Classical Heisenberg spins on the ABC-stacked kagome lattice, with J₁, J₂, J₃, J₃′ and J₄

The infinite ABC-stacked kagome lattice has sites (3,0,0), (1,1,0), (0,1,1), repeated with periods (2,0,1), (0,2,−1) and (−2,2,1), with metric R² = x² + xy + y² + 4z². Each site has a classical unit vector S in three dimensions, and H = Σ J Sᵢ·Sⱼ, counting each pair once, with couplings labelled by symmetry class.

class | R² | example | pairs per site
1 | 3 | (3,0,0) to (1,1,0) | 2
2 | 5 | (1,1,0) to (0,1,1) | 2
3 | 8 | (−2,1,0) to (0,1,1) | 2
3′ | 8 | (0,3,0) to (0,1,1) | 1
4 | 9 | (3,0,0) to (0,3,0) | 2

Bound the ground-state energy per site, E₀, for (J₁, J₂, J₃, J₃′, J₄) = (6, −2, 3, −3, −4), (−4, 1, 2, 2, 4), (8, −5, −3, 1, −1) and (3, −1, 1, 1, −1).

Decimal bounds are rounded outwards (lower ones down, upper ones up). The field that saturates the spins is rounded up, and gaps come from the printed bounds.

The Luttinger–Tisza method relaxes |S| = 1 on every site to ⟨|S|²⟩ = 1 on average. The energy is then a quadratic form in Fourier modes, so E₀ ≥ min λ(k), where λ is the lowest eigenvalue of Λ = ½ Σ J e^(ik·r), summed over the separations r from one sublattice to another. Here k·r = ux + vy + wz, and the sublattices are those of (1,1,0), (0,1,1) and (3,0,0). The nonzero upper entries are
Λ₁₁ = J₃(cos(2u+w) + cos(2v−w)) + J₃′ cos(2u−2v−w)
Λ₁₂ = J₁ cos(u−2v) + J₂ cos(u−w) + J₄ cos 3u
Λ₁₃ = J₁ cos(2u−v) + J₂ cos(v+w) + J₄ cos 3v
Λ₂₂ = J₃(cos(2u+w) + cos(2u−2v−w)) + J₃′ cos(2v−w)
Λ₂₃ = J₁ cos(u+v) + J₂ cos(u−v+w) + J₄ cos(3u−3v)
Λ₃₃ = J₃(cos(2u−2v−w) + cos(2v−w)) + J₃′ cos(2u+w)

Symmetric points of the zone, with some exact eigenvalues, are:
k₁ = (0°, 0°, 0°): 2J₃ + J₃′ − J₁ − J₂ − J₄ (×2), 2J₁ + 2J₂ + 2J₃ + J₃′ + 2J₄
k₂ = (−30°, 30°, 60°): 2J₃ − J₃′, J₁ + J₂ + J₃′ − J₄, J₃′ + J₄ − J₁ − J₂
k₃ = (30°, −30°, 120°): J₁ − J₂ − J₃′ − J₄, J₃′ − 2J₃, J₂ + J₄ − J₁ − J₃′
k₄ = (0°, 0°, 180°): J₂ − J₁ − 2J₃ − J₃′ − J₄ (×2), 2J₁ − 2J₂ − 2J₃ − J₃′ + 2J₄

For (6, −2, 3, −3, −4), in terms of each class's mean C = ⟨Sᵢ·Sⱼ⟩, the energy per site is E = 12C₁ − 4C₂ + 6C₃ − 3C₃′ − 8C₄ ≥ −33. A squared sum of the spins a, b, c, … of a cluster is never negative, and averaging it over the cluster's symmetry images constrains these means. Brackets give the classes of its pairs. Elaborate squares can do better than simple ones, but are listed only where they match the best bound from λ.
On the equilateral triangle a (2,−1,0), b (3,0,0), c (1,1,0) [all pairs in class 1], ⟨|a + b + c|²⟩ = 3 + 6C₁, so L₁ = 1 + 2C₁ ≥ 0.
On the octahedron a (1,1,0), b (−1,2,0), c (0,3,0), d (0,1,1), e (1,2,1), f (−1,3,1) [ab, ac, bc, de, df, ef in class 1; ad, ae, bd, bf, ce, cf in 2; af, be, cd in 3′], ⟨|d + e + f − a − b − c|²⟩ = 6 + 12C₁ − 12C₂ − 6C₃′, so L₂ = 1 + 2C₁ − 2C₂ − C₃′ ≥ 0.
On (−2,1,0), (1,1,0), (0,1,1) [bc in 2; ac in 3; ab in 4], L₃ = ⟨|a − b + c|²⟩ = 3 − 2C₂ + 2C₃ − 2C₄ ≥ 0.
On the rectangle a (2,−1,0), b (1,1,0), c (1,−1,1), d (0,1,1) [ab, cd in 1; ac, bd in 2; ad, bc in 3], ⟨|a + b + c + d|²⟩ = 4 + 4C₁ + 4C₂ + 4C₃, so L₄ = 1 + C₁ + C₂ + C₃ ≥ 0. So E + 17 = L₁ + 3L₂ + L₃ + 4L₄ + 6(1 − C₄) ≥ 0.
In floating point, λ = 3, −11, −9, −7 at the symmetric points. The least found is −14.7123, at k = (64.7°, 0°, 0°). A grid of N steps along each reciprocal period misses at most B(2π/N)²/8, where B sums bounds on Λ's second derivatives in those phases. With B = 30, the grids N = 8, 64, 8192 (refined only where needed, in interval arithmetic) have the least λ = −14.6337, −14.7123, −14.7123, and so prove E₀ ≥ −17.0, −14.749, −14.7124, in 0.8 s. The eigenvector there would need |S|² = (3/4, 3/2, 3/4) on the sublattices.
Coplanar spins at azimuth k·r + φ on the site at r (one φ for each sublattice), with k = (0°, −54.1°, 180°), φ = (0°, 0°, 180°), all at polar angle 90° (as whenever none is given), have C = (−0.49503, 0.05758, −0.12511, −0.12511, 0.96844) and E ≤ −14.2935. Noncoplanar spins, optimized in the 27-site cell with periods (6,0,0), (0,6,0), (0,0,3) (directions not listed), have C = (−0.48169, −0.09132, −0.10905, 0.21741, 0.96171) and E ≤ −14.4152. So −14.7124 ≤ E₀ ≤ −14.4152. Relative to the size of the upper bound, the gaps were 129% (bonds), 18% (squares) and 2.1% (Luttinger–Tisza). The lower bound used only ⟨|S|²⟩ = 1, so it holds for every mode. The uniform mode has eigenvalue 3, so at magnetization M, E ≥ −14.7124 + 17.7124M², and a field h ≥ 35.43, which adds −hM, saturates the spins.

For (−4, 1, 2, 2, 4), E = −8C₁ + 2C₂ + 4C₃ + 2C₃′ + 8C₄ ≥ −24.
On (3,0,0), (1,1,0), (0,3,0) [ab, bc in 1; ac in 4], L₅ = ⟨|a − b + c|²⟩ = 3 − 4C₁ + 2C₄ ≥ 0.
On the sites of L₃, L₆ = ⟨|a + b + c|²⟩ = 3 + 2C₂ + 2C₃ + 2C₄ ≥ 0.
On the rectangle a (−1,0,1), b (0,1,1), c (0,−1,2), d (1,0,2) [ab, cd in 1; ac, bd in 2; ad, bc in 3′], ⟨|a − b − c + d|²⟩ = 4 − 4C₁ − 4C₂ + 4C₃′, so L₇ = 1 − C₁ − C₂ + C₃′ ≥ 0.
On (1,−2,0), (−2,1,0), (1,1,0) [all pairs in class 4], ⟨|a + b + c|²⟩ = 3 + 6C₄, so L₈ = 1 + 2C₄ ≥ 0. So E + 13 = (3/2)L₅ + 2L₆ + 2L₇ + (1/2)L₈ ≥ 0.
Here λ = 5, −5, −11, −8 at the symmetric points. The least found is −11.0001, at k = (31.1°, −31.1°, 112.4°). With B = 99/4, the grids N = 8, 64, 8192 have the least λ = −11, −11, −11.0001, and so prove E₀ ≥ −13.0, −11.030, −11.0002, in 2 s.
Coplanar spins with k = (20.1°, −20.1°, 173.6°), φ = (0°, 0°, 0°) have C = (0.66364, −0.87362, −0.57260, −0.57260, 0.16063) and E ≤ −9.2069. Noncoplanar spins with periods (4,0,−1), (4,−4,1), (0,4,1), pointing along [−1,−1,0] at (1,1,0); [0,1,1] at (0,1,1); [−1,0,1] at (3,0,0); [0,−1,−1] at (0,3,0); [1,0,−1] at (1,0,2); [1,0,1] at (1,2,1); [1,−1,0] at (3,1,1); [0,1,−1] at (2,1,2); [0,−1,1] at (2,−1,0); [−1,0,−1] at (−1,2,0); [−1,1,0] at (1,−1,1); [1,1,0] at (3,3,0), have C = (1/2, −1/2, 0, −1, −1/2) and E = −11. So −11.0002 ≤ E₀ ≤ −11. The gaps were 118% (bonds), 18% (squares) and 0.0018% (Luttinger–Tisza, all from the grid and rounding).

For (8, −5, −3, 1, −1), E = 16C₁ − 10C₂ − 6C₃ + C₃′ − 2C₄ ≥ −35.
On the sites of L₄, ⟨|c + d − a − b|²⟩ = 4 + 4C₁ − 4C₂ − 4C₃, so L₉ = 1 + C₁ − C₂ − C₃ ≥ 0.
On a (3,0,0), b (1,1,0), c (1,−1,1), d (0,1,1), e (1,2,1) [ab, cd, de in 1; bd, be in 2; ae, bc in 3; ce in 4; ac, ad in a further class 5, with R² = 11], L₁₀ = ⟨|a + 2b + c − d − 2e|²⟩ = 11 + 6C₁ − 12C₂ − 4C₄ ≥ 0.
On the sites of L₂, ⟨|a + b + c + d + e + f|²⟩ = 6 + 12C₁ + 12C₂ + 6C₃′, so L₁₁ = 1 + 2C₁ + 2C₂ + C₃′ ≥ 0. So E + 15 = (5/2)L₁ + 6L₉ + (1/2)L₁₀ + L₁₁ ≥ 0.
Here λ = −7, −7, −15, −7 at the symmetric points. The least found is −15, at k₃.
Coplanar spins with k = (60°, 0°, 180°), φ = (0°, 180°, 0°) have C = (−1/2, 0, 0, 0, 1) and E = −10. Coplanar spins with k = (30°, −30°, 120°), φ = (0°, 180°, 0°) and polar angles (0°, 99.6°, 99.6°) have C = (−0.425971, 0.222154, 0.351875, −0.296251, 0.222154) and E ≤ −11.8888. Noncoplanar spins with periods (4,0,−1), (4,−4,1), (0,4,1), pointing along [−1,1,0] at (1,1,0); [−1,0,1] at (0,1,1); [0,−1,−1] at (3,0,0); [1,0,−1] at (0,3,0); [0,1,1] at (1,0,2); [0,1,−1] at (1,2,1); [−1,−1,0] at (3,1,1); [−1,0,−1] at (2,1,2); [1,0,1] at (2,−1,0); [0,−1,1] at (−1,2,0); [1,1,0] at (1,−1,1); [1,−1,0] at (3,3,0), have C = (−1/2, 1/2, 0, −1, 1/2) and E = −15. So E₀ = −15. The gaps were 133% (bonds) and 0 (squares).

For (3, −1, 1, 1, −1), E = 6C₁ − 2C₂ + 2C₃ + C₃′ − 2C₄ ≥ −13. Better, E + 7 = 3L₁ + L₃ + (1 + C₃′) ≥ 0.
Here λ = 2, −2, −6, −6 at the symmetric points. The least found is −6.2080, at k = (60°, −28.4°, 60°). With B = 21/2, the grids N = 8, 64, 8192 have the least λ = −6.1828, −6.2077, −6.20799, and so prove E₀ ≥ −7.00, −6.221, −6.2080, in 1 s. The eigenvector there would need |S|² = (0.65, 0.65, 1.70) on the sublattices.
Coplanar spins with k = (60°, −60°, 60°), φ = (0°, 60°, −60°) have C = (−1/2, 1/2, −1, −1, −1/2) and E = −6. So −6.2080 ≤ E₀ ≤ −6. The gaps were 117% (bonds), 17% (squares) and 3.5% (Luttinger–Tisza).